Ground state of 26 particles with the Riesz repulsion 1/r² on a prolate spheroid

26 identical classical particles lie on the spheroid ρ² + (z/3)² = 1 (ρ is the distance from the z axis). Each of the 325 pairs adds v = 1/r², with r the straight-line distance. Enclose the lowest energy E₀ over all configurations.

Bounds are rounded outwards (lower ones down, upper ones up). Gaps come from the printed bounds.

The tangent in r² at r = 4.33 gives v ≥ 0.10667 − 0.0028448r² (rounded outwards). All points lie in a ball of squared radius 9, so Σ_pairs r² ≤ 6084, and E₀ ≥ 17.3. A regular 26-gon at ρ = 1 has the distances 0.241, 0.479, 0.709, 0.929, 1.136, 1.326, 1.497, 1.646, 1.771, 1.87, 1.942, 1.985, 2. Unrounded, they give v = 17.2, 4.37, 1.99, 1.16, 0.775, 0.569, 0.446, 0.369, 0.319, 0.286, 0.265, 0.254, 0.250, so E₀ ≤ 732.

The best of 600 numerical descents (point group D3d), with its particles grouped by place on the meridian, and with distances and energies from the unrounded positions:
particles | ρ | z | azimuths φ (°) | nearest r | Σv within
1 | 0 | 3 | – | 0.9 | 0
3 | 0.622 | 2.35 | 0 120 240 | 0.9 | 2.587
3 | 0.846 | 1.598 | 60 180 300 | 1.069 | 1.396
3 | 0.948 | 0.957 | 0 120 240 | 1.106 | 1.113
3 | 0.995 | 0.313 | 60 180 300 | 1.166 | 1.011
3 | 0.995 | −0.313 | 0 120 240 | 1.166 | 1.011
3 | 0.948 | −0.957 | 60 180 300 | 1.106 | 1.113
3 | 0.846 | −1.598 | 0 120 240 | 1.069 | 1.396
3 | 0.622 | −2.35 | 60 180 300 | 0.9 | 2.587
1 | 0 | −3 | – | 0.9 | 0
Pairs between rows add 88.066. The total, verified and rounded up, gives E₀ ≤ 100.28.

Let K(x, x′) = Σ_m K_m(s, s′) cos m(φ − φ′), s being the place on the meridian. If each K_m is a positive semidefinite form in a few functions of s, then Σ_ij K, with i = j included, is a sum of squares. Subtracting it and sharing the one-body terms among the pairs gives E₀ ≥ 325 min [v − 2K(x, x′) + W(x) + W(x′)] with W = −K(x, x)/25. With functions adapted to the trial configuration above, a semidefinite program picks K at sampled positions, and the minimum is then bounded rigorously on small cells that cover all positions. Its dual, the relaxed optimum, is a pair distribution that no configuration need have. The table gives its (uncertified) particle count and mean z in zones cut midway between the rows above. Gaps are relative to 26a|v′(a)| = 45.4, with a = 1.07 the median nearest distance.
functions for m = 0, 1, … | relaxed optimum | lower bound | gap | seconds
7 3 1 | 1.84 at 2.86, 2.94 at 2.35, 0.91 at 1.74, 6.5 at 0.87, 0.94 at 0.38, 0.66 at −0.35, 6.65 at −0.91, 0.81 at −1.75, 3.2 at −2.4, 1.55 at −2.89 | 80.0 | 45% | 9.3
9 6 3 1 | 1.79 at 2.94, 1.15 at 2.15, 4.1 at 1.85, 3.2 at 0.77, 2.81 at 0.48, 2.7 at −0.49, 3.4 at −0.8, 3.26 at −1.86, 1.85 at −2.1, 1.74 at −2.95 | 92.35 | 17% | 12
12 9 7 5 3 | 1.33 at 2.99, 3.69 at 2.17, 1.19 at 1.62, 3.94 at 1.03, 2.88 at 0.27, 2.93 at −0.29, 3.78 at −1.04, 1.29 at −1.62, 3.63 at −2.17, 1.34 at −2.99 | 99.06 | 2.7% | 15
13 12 12 11 8 6 3 | 1.09 at 3, 3.24 at 2.29, 2.73 at 1.54, 3.01 at 0.97, 2.97 at 0.3, 3 at −0.32, 2.84 at −0.97, 2.79 at −1.53, 3.24 at −2.29, 1.09 at −3 | 99.81 | 1.0% | 29
13 12 12 12 11 8 6 3 | 1.09 at 3, 3.23 at 2.29, 2.59 at 1.55, 3.1 at 0.99, 3.08 at 0.29, 2.9 at −0.31, 3.1 at −0.99, 2.57 at −1.55, 3.25 at −2.29, 1.09 at −3 | 99.82 | 1.0% | 16

Of the best kernel's gap of 0.46 (with shares from unrounded values), 9% is the trial's Σ_ij K, led by m = 3 (4%) and m = 0 (4%). Passing from sampled positions to whole cells loses 47%, and the rest is pairs above the minimum.

The number n of particles with |z| < 3 cos(11π/32) ≈ 1.414 is 12 in the trial and 13.60 in the best kernel's relaxed optimum. Adding up the table's zones by their means would give 12.18, but the cut runs through a zone. Once n is fixed, pairs with two, one or no particles there can have separate minima. For n = 12 a new kernel gives 66 × 0.307027 + 168 × 0.30714 + 91 × 0.307327 ≥ 99.83. One more kernel is made for n = 0 to 11 together and one for n = 13 to 26 together (36 s in all), and each n takes the best bound from any kernel, the earlier ones included:
n | E, at least
0 | 100.03
1 | 100.01
2 | 99.99
3 | 99.97
4 | 99.95
5 | 99.94
6 | 99.92
7 | 99.90
8 | 99.88
9 | 99.87
10 | 99.85
11 to 12 | 99.83
13 to 26 | 99.82
No value of n is ruled out. In all, 99.82 ≤ E₀ ≤ 100.28, a gap of 1.0% against the tangent's 183%.